Anticommutation bounds for Ising bonds with mixed axes in a field on a trivalent cage of 1 triangle, 4 quadrilaterals, 1 pentagon and 4 hexagons

With Pauli matrices X, Y, Z on 16 sites, H is the sum of
−2XᵢXⱼ on i–j = 1–7, 2–15, 4–11, 8–9, 9–10, 12–13, 13–16
−2ZᵢZⱼ on i–j = 1–5, 2–3, 3–14, 5–6, 6–9, 13–14
−YᵢYⱼ on i–j = 1–2, 3–4, 4–5, 6–7, 7–8, 8–16, 10–11, 10–12, 11–12, 14–15, 15–16
−Zᵢ on every site
Bound its lowest eigenvalue E₀.

Bounds, including those on the stars' eigenvalues, are rounded outwards (lower ones down, upper ones up). Percentages come from the printed bounds.

The 40 terms alone give E₀ ≥ −13×2 − 27×1 = −53. If strings P anticommute in pairs, (Σ cP)² = Σ c². Split H into such groups, and add up their minima:
  −2X₁X₇ − 2Z₁Z₅ ≥ −√8
  −2X₂X₁₅ − 2Z₂Z₃ − Y₁Y₂ ≥ −3
  −2X₄X₁₁ − Y₁₁Y₁₂ − Z₁₁ ≥ −√6
  −2X₈X₉ − 2Z₆Z₉ ≥ −√8
  −2X₉X₁₀ − Y₁₀Y₁₁ − Z₁₀ ≥ −√6
  −2X₁₂X₁₃ − Y₁₀Y₁₂ − Z₁₂ ≥ −√6
  −2X₁₃X₁₆ − 2Z₁₃Z₁₄ ≥ −√8
  −2Z₃Z₁₄ − Y₃Y₄ ≥ −√5
  −2Z₅Z₆ − Y₄Y₅ ≥ −√5
  −Y₆Y₇ − Z₆ ≥ −√2
  −Y₇Y₈ − Z₈ ≥ −√2
  −Y₈Y₁₆ − Z₁₆ ≥ −√2
  −Y₁₄Y₁₅ − Z₁₄ ≥ −√2
  −Y₁₅Y₁₆ − Z₁₅ ≥ −√2
  the 8 terms left, one by one, ≥ −8
So E₀ ≥ −3×√8 − 3 − 3×√6 − 2×√5 − 5×√2 − 8×1 ≥ −38.377.

Halving some terms between two groups does better:
  −X₁X₇ − 2Z₁Z₅ − 0.5Y₁Y₂ ≥ −√5.25
  −X₁X₇ − Y₇Y₈ − Z₇ ≥ −√3
  −X₂X₁₅ − 2Z₂Z₃ − 0.5Y₁Y₂ ≥ −√5.25
  −X₂X₁₅ − Y₁₅Y₁₆ − Z₁₅ ≥ −√3
  −X₄X₁₁ − 0.5Y₄Y₅ − Z₄ ≥ −1.5
  −X₄X₁₁ − Y₁₀Y₁₁ − Z₁₁ ≥ −√3
  −X₈X₉ − 2Z₆Z₉ ≥ −√5
  −X₈X₉ − 0.5Y₈Y₁₆ − Z₈ ≥ −1.5
  −X₉X₁₀ − Y₁₀Y₁₂ − Z₁₀ ≥ −√3
  −X₉X₁₀ − Z₉ ≥ −√2
  −X₁₂X₁₃ − Y₁₁Y₁₂ − Z₁₂ ≥ −√3
  −X₁₂X₁₃ − Z₁₃ ≥ −√2
  −X₁₃X₁₆ − 2Z₁₃Z₁₄ ≥ −√5
  −X₁₃X₁₆ − 0.5Y₈Y₁₆ − Z₁₆ ≥ −1.5
  −Z₃Z₁₄ − 0.5Y₃Y₄ ≥ −√1.25
  −Z₃Z₁₄ − 0.5Y₁₄Y₁₅ ≥ −√1.25
  −2Z₅Z₆ − 0.5Y₆Y₇ ≥ −√4.25
  −0.5Y₃Y₄ − Z₃ ≥ −√1.25
  −0.5Y₄Y₅ − Z₅ ≥ −√1.25
  −0.5Y₆Y₇ − Z₆ ≥ −√1.25
  −0.5Y₁₄Y₁₅ − Z₁₄ ≥ −√1.25
  −Z₁ ≥ −1
  −Z₂ ≥ −1
So E₀ ≥ −2×√5.25 − 5×√3 − 3×1.5 − 2×√5 − 2×√2 − 6×√1.25 − √4.25 − 2×1 ≥ −35.814.

Or split H into stars, each with the field on a site and half of each of its bonds. Their lowest eigenvalues are at least −2.292 for {1,2}, −3.042 for {3,5,6,14}, −1.733 for {4,7,8,10,11,12,15,16} and −2.829 for {9,13}, so E₀ ≥ −36.274.

From above, take a stabilizer state with Z₁ = Z₂ = Z₃ = Z₄ = Z₅ = Z₆ = Z₇ = Z₈ = Z₉ = Z₁₀ = Z₁₁ = Z₁₂ = Z₁₃ = Z₁₄ = Z₁₅ = Z₁₆ = +1. Then Z₁Z₅ = Z₁·Z₅ = +1, Z₂Z₃ = Z₂·Z₃ = +1, Z₃Z₁₄ = Z₃·Z₁₄ = +1, Z₅Z₆ = Z₅·Z₆ = +1, Z₆Z₉ = Z₆·Z₉ = +1 and Z₁₃Z₁₄ = Z₁₃·Z₁₄ = +1. The other 18 terms average 0, as each anticommutes with one of these (X₁X₇ with Z₁, X₂X₁₅ with Z₂, X₄X₁₁ with Z₄, X₈X₉ with Z₈, X₉X₁₀ with Z₉, X₁₂X₁₃ with Z₁₂, X₁₃X₁₆ with Z₁₃, Y₁Y₂ with Z₁, …). So E₀ ≤ −6×2 − 16×1 = −28.

A Lanczos vector on 65,536 states certifies E₀ ≤ −33.47340. Relative to that upper bound, the groups are 7.0% off, the stars 8.4% and the stabilizer state 16%. A moment bound minimizes ⟨H⟩ requiring only ⟨O†O⟩ ≥ 0, for O in the span of 1 and:
  the 48 single Paulis (201 moments after symmetry): E₀ ≥ −38.660, 15% off
  the 40 terms, knowing only which anticommute (Lovász): E₀ ≥ −35.260, 5.3% off
  the terms, with their true products (378 moments): E₀ ≥ −34.780, 3.9% off
  + all strings on a site or bond (3638 moments, 15 s): E₀ ≥ −33.537, 0.19% off
  + products of touching terms (4813 moments, 27 s): E₀ ≥ −33.515, 0.12% off

Uncertified means of each type of term:
term | Lovász | last relaxation | a ground state
XX | 0.540 | 0.476 | 0.471
ZZ | 0.878 | 0.884 | 0.885
YY | 0.441 | 0.307 | 0.298
Z | 0.770 | 0.804 | 0.811